Inner projections for two particles on a sphere, with softened dipolar repulsion

Two spin-½ fermions on the surface of a sphere in ℝ³ have H = −½(∇₁² + ∇₂²) + V, with V = 8/(1 + r³) along the chord r, for unit radius. E is the lowest level of symmetry ³P°, whose states are functions of r times z₁ − z₂.

Bounds are rounded outwards (lower ones down, upper ones up). Gaps come from the printed numbers.

Write the state as f(r) times the free state with orbital momenta 0 and 1. On f, H = 1 + K + V, and means ⟨…⟩ have the weight r³ on [0, 2]. Here Krᵏ = ¼k(k + 4) rᵏ − k(k + 2) rᵏ⁻², so Kr² = −8 + 3r² and Kr³ = −15r + (21/4)r³. Its levels are 0, 3, 8, … ⟨Krᵏ⟩ = 0 and ⟨r⟩ = 8/5 give ⟨r²⟩ = 8/3, ⟨r³⟩ = 32/7, ⟨r⁴⟩ = 8, ⟨r⁵⟩ = 128/9, ⟨r⁶⟩ = 128/5, ⟨r⁷⟩ = 512/11, ⟨r⁸⟩ = 256/3 and ⟨r⁹⟩ = 2048/13.

Schwarz's inequality gives V ≥ |g⟩⟨g|/⟨g²/V⟩ for any g. Choosing g = (K − ε)f makes this weaker repulsion solvable: it lifts as many of K's levels above ε as the quadratic form G = ⟨fg⟩ + ⟨g²/V⟩ has negative directions. Try f = 1, with Kf = 0 and 1/V = (1 + r³)/8:
⟨(1 + r³)f²⟩ = ⟨1 + r³⟩ = 1 + 32/7 = 39/7.
So G = (39/56)ε² − ε, negative from 0 to 1.436. Hence E − 1 ≥ 1.435.

At ε = 1.566, one level must be lifted:
f = 1 + 1.3r² − 0.15r³
g = −11.966 + 2.25r + 1.8642r² − 0.5526r³
⟨fg⟩ ≈ ⟨−11.966 + 2.25r − 13.6916r² + 4.1673r³ + 2.08596r⁴ − 0.99801r⁵ + 0.08289r⁶⟩ ≈ −21.21068
⟨g²/V⟩ ≈ ⟨17.898145 − 6.730875r − 4.9439418r² + 20.59986r³ − 6.6073073r⁴ − 5.201481r⁵ + 2.7398862r⁶ + 0.12356771r⁷ − 0.25753923r⁸ + 0.038170845r⁹⟩ ≈ 21.20991.
G ≈ −0.00077 < 0, so E − 1 ≥ 1.566. Bazley's projection on 1, 2, 4, 8 and 16 of K's eigenfunctions gives 1.435, 1.5640, 1.566166, 1.56623016 and 1.566230267.

Building f from the first n of 1, r², r³, …, with Rayleigh–Ritz in the same, encloses E − 1. Gaps are relative to V's shift of this level, about 1.57.
n | lower | upper | gap | time
2 | 1.5640 | 1.5669 | 0.18% | 9 ms
3 | 1.56605 | 1.56628 | 0.015% | 10 ms
4 | 1.566180 | 1.566237 | 0.0036% | 10 ms
6 | 1.5662289 | 1.5662304 | 9.6×10⁻⁵% | 20 ms
8 | 1.5662302601 | 1.5662302681 | 5.1×10⁻⁷% | 40 ms
So, with Bazley's lower bound, 2.566230267 ≤ E ≤ 2.5662302681.